The ground-state spin of Ni₆Cr₄ as a 10-site fragment of the face-centred cubic lattice

Sites 1, 6…10 are Ni²⁺ (s = 1); sites 2, 3, 4, 5 are Cr³⁺ (s = 3/2). H = Σ J Sᵢ·Sⱼ over 17 bonds (model values, cm⁻¹):
J = 12 on 1–3, 2–9, 3–7, 3–8, 4–6, 4–9, 4–10, 5–8
J = 8 on 2–4, 3–4, 3–5
J = 4 on 1–7, 1–8, 6–9, 6–10, 7–8, 9–10
Without diagonalizing, which total spin from 0 to 12 has the least energy E(S)? M is the total Sᶻ.

Bounds are rounded outwards (lower ones down, upper ones up) unless marked “about”. Differences and the percentage come from the printed bounds.

Lieb–Mattis fails on the loop 1–3–7–1, with its 3 antiferromagnetic bonds. A best collinear state turns 2, 3, 6, 8, 10 down and frustrates 1–7, 3–8, 4–9, 6–10, for an energy −222 + 2×44 = −134 and |M| = 0.

S(A) sums the spins on the sites A, and a ⊗ b → c gives the sizes of two spins and of their sum. In a coupled state Sᵢ acts as gᵢS(A) (projection theorem), with g = 1 at first. Joining A to B adds the energy K times the product S(A)·S(B), where K = Σ J gᵢgⱼ over the bonds between them:
  Align S(1,4,7) to 7/2: g = 2/7 for s = 1 and 3/7 for s = 3/2, inner bonds 4×1 = 4.
  Align S(3,6,10) to 7/2: g = 2/7 for s = 1 and 3/7 for s = 3/2, inner bonds 4×1 = 4.
  S₂ with S₉, 3/2 ⊗ 1 → 1/2: product (0.75 − 3.75 − 2)/2 = −2.5, K = 12, energy −30; g scales by (3.75 − 2.5)/0.75 = 5/3 and −2/3.
  S₅ with S₈, 3/2 ⊗ 1 → 1/2: product (0.75 − 3.75 − 2)/2 = −2.5, K = 12, energy −30; g scales by (3.75 − 2.5)/0.75 = 5/3 and −2/3.
  S(1,4,7) with S(5,8), 7/2 ⊗ 1/2 → 4: product (20 − 15.75 − 0.75)/2 = 1.75, K = 2×4×(−2/3)×(2/7) = −32/21, energy −8/3; g scales by (15.75 + 1.75)/20 = 7/8 and 1/8.
  S(1,4,5,7,8) with S(2,9), 4 ⊗ 1/2 → 7/2: product (15.75 − 20 − 0.75)/2 = −2.5, K = 8×(3/8)×(5/3) + 12×(−2/3)×(3/8) = 2, energy −5; g scales by (20 − 2.5)/15.75 = 10/9 and −1/9.
  S(1,2,4,5,7,8,9) with S(3,6,10), 7/2 ⊗ 7/2 → 0: product (0 − 15.75 − 15.75)/2 = −15.75, K = 2×12×(5/18)×(3/7) + 8×(5/12)×(3/7) + 2×12×(2/7)×(5/12) + 8×(25/108)×(3/7) + 12×(−5/54)×(3/7) + 2×4×(2/27)×(2/7) = 206/27, energy −721/6.
So min E ≤ 2×4 − 2×30 − 8/3 − 5 − 721/6 = −1079/6, with S = 0. A matrix-product state certifies E(0) ≤ −185.21. Any sector with a lower bound above that is out.

Split H − 24.5M into solvable pieces, whose minima add up to a lower bound. M′ is a piece's own M:
  7 S₂·S₉ − 10.5M′ is least at 3/2 ⊗ 1 → 1/2: 7×(−2.5) − 10.5×(1/2) = −22.75; likewise S₅·S₈
  S₃·S(1,7) − 1.5M′ is least at 3/2 ⊗ 2 → 1/2: −4.5 − 1.5×(1/2) = −5.25; likewise S₄·S(6,10)
  S₃·S(1,4,7) is least at 3/2 ⊗ 7/2 → 2: −6.75; likewise S₄·S(3,6,10)
  3 S₃·S(1,5,7) − 9M′ is least at 3/2 ⊗ 7/2 → 2: 3×(−6.75) − 9×2 = −38.25; likewise S₄·S(2,6,10)
  3 S₃·S(1,4,7,8) is least at 3/2 ⊗ 9/2 → 3: 3×(−8.25) = −24.75; likewise S₄·S(3,6,9,10)
  2.5 S(2,4,9)² − 5M′ is least at spin 0: 2.5×0 − 5×0 = 0; likewise S(3,5,8)²
  2 S(1,3,7,8)² − 9M′ is least at spin 3/2: 2×3.75 − 9×(3/2) = −6; likewise S(4,6,9,10)²
Bonds in several pieces get their full J: 4 + 2×3 + 2×1 = 12 on 1–3; 5 + 3 = 8 on 2–4; 7 + 5 = 12 on 2–9; 2×3 + 2×1 = 8 on 3–4; 5 + 4 + 3 = 12 on 3–8 (and bonds equivalent by symmetry). The pieces' fields total 2×9 + 1.5 = 19.5 on 1, 6, 7, 10; 10.5 + 9 + 5 = 24.5 on 2, 5, 8, 9; 2×9 + 5 + 1.5 = 24.5 on 3, 4. The field missing on single spins costs at most 4×5×1 = 20. Subtract the squares' s(s+1) terms, 86.5. The sum is −2×22.75 − 2×5.25 − 2×6.75 − 2×38.25 − 2×24.75 − 2×6 − 20 − 86.5 = −314, so at M = S, E(S) ≥ −314 + 24.5S. That reaches −185.21 at S ≈ 5.26, and excludes S ≥ 6.

A moment bound minimizes ⟨H⟩ requiring only ⟨O†O⟩ ≥ 0 for spin polynomials O of a given degree (at degree 3, scalars and vectors on connected sites), and that S² acts as S(S+1) in the moments used. Optimality adds two facts about a sector's lowest state: ⟨[H, Sᵢ·Sⱼ×Sₖ]⟩ = 0, and ⟨[O, [H, O]]⟩ ≥ 0 for O = Σ c Sᵢ·Sⱼ. Certified bounds on E(S) (costs are for S = 0), with a dash where one wasn't run:
S | multiplets | degree 1 (17 moments, <0.1 s) ≥ | degree 2 (290, 0.2 s) ≥ | + optimality (290, 0.4 s) ≥ | + degree 3 (1153, 3 s) ≥ | trial ≤
0 | 1220 | −240.16 | −185.73 | −185.58 | −185.23 | −185.21
1 | 3321 | −239.70 | −184.42 | −184.23 | −183.46 | −183.37
2 | 4551 | −237.15 | −181.33 | – | – | –
3 | 4733 | −232.17 | −175.49 | – | – | –
4 | 4065 | −224.15 | −164.66 | – | – | –
5 | 2964 | −212.30 | −147.70 | – | – | –
The spins not listed are already excluded.

Degree 1 removes none; degree 2 removes S = 1 to 5. E(0) is enclosed to 0.02 cm⁻¹ (0.011% of 185.21). So the ground state has S = 0, as the collinear state suggests. The lowest level of another spin lies between −183.46 + 185.21 = 1.75 and −183.37 + 185.23 = 1.86 cm⁻¹ higher. In H − hM, no higher spin crosses before h = 1.75 cm⁻¹, about 1.9 T at g = 2 (0.9337 cm⁻¹ per tesla).

Uncertified, symmetrized ⟨Sᵢ·Sⱼ⟩ at S = 0 in the last relaxation (trial state in brackets), for one bond of each symmetry class: −2.07 (−2.07) on 1–3, 1.00 (1.00) on 1–7, −0.63 (−0.63) on 1–8, −1.80 (−1.80) on 2–4, −2.46 (−2.46) on 2–9, −2.20 (−2.20) on 3–4, 0.90 (0.90) on 3–8.